The zero-point energy of springs on a graph of six sites and nine bonds

Each site has a position x and a momentum p = −i∂/∂x. Enclose the lowest eigenvalue E₀ of
  (a) 2H = Σ pᵢ² + x₁² + x₂² + x₃² + x₄² + x₅² + x₆² + 3(x₁ − x₂)² + 3(x₁ − x₃)² + 3(x₂ − x₄)² + 3(x₂ − x₅)² + 3(x₃ − x₄)² + 3(x₃ − x₅)² + 3(x₄ − x₅)² + 3(x₄ − x₆)² + 3(x₅ − x₆)²
  (b) 2H = Σ pᵢ² + x₁² + x₂² + x₃² + x₄² + x₅² + x₆² + 2(x₁ − x₂)² + 2(x₁ − x₃)² + 2(x₂ − x₄)² + 2(x₂ − x₅)² + 2(x₃ − x₄)² + 2(x₃ − x₅)² + 2(x₄ − x₅)² + 2(x₄ − x₆)² + 2(x₅ − x₆)²

Bounds are rounded outwards (lower ones down, upper ones up), and the rounded matrix W has its diagonal lowered where the proof needs it. Percentages come from the rounded numbers as printed.

(a) The potential is xᵀKx/2, with K = [[7, −3, −3, 0, 0, 0], [−3, 10, 0, −3, −3, 0], [−3, 0, 10, −3, −3, 0], [0, −3, −3, 13, −3, −3], [0, −3, −3, −3, 13, −3], [0, 0, 0, −3, −3, 7]]. Dropping the springs gives E₀ ≥ 3, and a product of Gaussians gives E₀ ≤ ½Σ√Kᵢᵢ = √7 + √10 + √13 ≤ 9.4136. The exact answer is ½ tr √K, so let W be a rounded, symmetric √K. With A = ∇ + Wx and R = K − W², 2H = A†·A + ΣWᵢᵢ + xᵀRx. If R is diagonally dominant then R ⪰ 0, and ½ tr W is a lower bound. The energy of the state exp(−xᵀWx/2) exceeds that by ¼ tr(RW⁻¹), which is at most (tr R)/(4w) if W ⪰ w > 0.

Keeping only the diagonal and the bonds, take W = [[2.1, −0.6, −0.6, 0, 0, 0], [−0.6, 2.6, 0, −0.6, −0.6, 0], [−0.6, 0, 2.6, −0.6, −0.6, 0], [0, −0.6, −0.6, 3.1, −0.6, −0.6], [0, −0.6, −0.6, −0.6, 3.1, −0.6], [0, 0, 0, −0.6, −0.6, 2]].
Then R = [[1.87, −0.18, −0.18, −0.72, −0.72, 0], [−0.18, 2.16, −1.08, 0.06, 0.06, −0.72], [−0.18, −1.08, 2.16, 0.06, 0.06, −0.72], [−0.72, 0.06, 0.06, 1.95, −0.36, −0.3], [−0.72, 0.06, 0.06, −0.36, 1.95, −0.3], [0, −0.72, −0.72, −0.3, −0.3, 2.28]], whose diagonal dominates by 0.07, 0.06, 0.06, 0.45, 0.45, 0.24. So E₀ ≥ 7.75. Gershgorin's discs give w = 0.7, and E₀ ≤ 7.75 + 12.37/(4·0.7) = 3407/280 ≤ 12.1679, which does not improve on the earlier upper bound.

Take W = [[2.46, −0.6, −0.6, −0.12, −0.12, −0.06], [−0.6, 2.96, −0.16, −0.56, −0.56, −0.12], [−0.6, −0.16, 2.96, −0.56, −0.56, −0.12], [−0.12, −0.56, −0.56, 3.38, −0.58, −0.6], [−0.12, −0.56, −0.56, −0.58, 3.38, −0.6], [−0.06, −0.12, −0.12, −0.6, −0.6, 2.46]].
Then R = [[0.196, 0.0144, 0.0144, −0.0768, −0.0768, 0.0072], [0.0144, 0.2112, −0.0544, −0.008, −0.008, −0.0768], [0.0144, −0.0544, 0.2112, −0.008, −0.008, −0.0768], [−0.0768, −0.008, −0.008, 0.2376, −0.0808, 0.0144], [−0.0768, −0.008, −0.008, −0.0808, 0.2376, 0.0144], [0.0072, −0.0768, −0.0768, 0.0144, 0.0144, 0.196]], whose diagonal dominates by 0.0064, 0.0496, 0.0496, 0.0496, 0.0496, 0.0064. So E₀ ≥ 8.8. Gershgorin's discs give w = 0.96, and E₀ ≤ 8.8 + 1.2896/(4·0.96) ≤ 9.1359.

Hence 8.8 ≤ E₀ ≤ 9.1359, a gap of 5.5% of the upper bound on what the springs add (9.1359 − 3 = 6.1359). Numerically (uncertified) E₀ ≈ 8.9177, so the upper bound has 65% of the slack.

(b) Now K = [[5, −2, −2, 0, 0, 0], [−2, 7, 0, −2, −2, 0], [−2, 0, 7, −2, −2, 0], [0, −2, −2, 9, −2, −2], [0, −2, −2, −2, 9, −2], [0, 0, 0, −2, −2, 5]]. Without springs, E₀ ≥ 3, and a product of Gaussians gives E₀ ≤ ½Σ√Kᵢᵢ = 3 + √5 + √7 ≤ 7.8819.

Keeping only the diagonal and the bonds, take W = [[1.8, −0.5, −0.5, 0, 0, 0], [−0.5, 2.2, 0, −0.4, −0.4, 0], [−0.5, 0, 2.2, −0.4, −0.4, 0], [0, −0.4, −0.4, 2.6, −0.5, −0.5], [0, −0.4, −0.4, −0.5, 2.6, −0.5], [0, 0, 0, −0.5, −0.5, 1.8]].
Then R = [[1.26, 0, 0, −0.4, −0.4, 0], [0, 1.59, −0.57, −0.28, −0.28, −0.4], [0, −0.57, 1.59, −0.28, −0.28, −0.4], [−0.4, −0.28, −0.28, 1.42, 0.03, −0.05], [−0.4, −0.28, −0.28, 0.03, 1.42, −0.05], [0, −0.4, −0.4, −0.05, −0.05, 1.26]], whose diagonal dominates by 0.46, 0.06, 0.06, 0.38, 0.38, 0.36. So E₀ ≥ 6.6. Gershgorin's discs give w = 0.8, and E₀ ≤ 6.6 + 8.54/(4·0.8) = 1483/160 ≤ 9.2688, which does not improve on the earlier upper bound.

Take W = [[2.1, −0.46, −0.46, −0.1, −0.1, −0.04], [−0.46, 2.5, −0.12, −0.44, −0.44, −0.1], [−0.46, −0.12, 2.5, −0.44, −0.44, −0.1], [−0.1, −0.44, −0.44, 2.84, −0.46, −0.46], [−0.1, −0.44, −0.44, −0.46, 2.84, −0.46], [−0.04, −0.1, −0.1, −0.46, −0.46, 2.1]].
Then R = [[0.1452, −0.0312, −0.0312, 0.0248, 0.0248, −0.016], [−0.0312, 0.1268, −0.0088, 0.0024, 0.0024, 0.0248], [−0.0312, −0.0088, 0.1268, 0.0024, 0.0024, 0.0248], [0.0248, 0.0024, 0.0024, 0.114, 0.004, −0.0312], [0.0248, 0.0024, 0.0024, 0.004, 0.114, −0.0312], [−0.016, 0.0248, 0.0248, −0.0312, −0.0312, 0.1452]], whose diagonal dominates by 0.0172, 0.0572, 0.0572, 0.0492, 0.0492, 0.0172. So E₀ ≥ 7.44. Gershgorin's discs give w = 0.94, and E₀ ≤ 7.44 + 0.772/(4·0.94) ≤ 7.6454.

Hence 7.44 ≤ E₀ ≤ 7.6454, a gap of 4.4% of the upper bound on what the springs add (7.6454 − 3 = 4.6454). Numerically E₀ ≈ 7.5295, so the upper bound has 56% of the slack.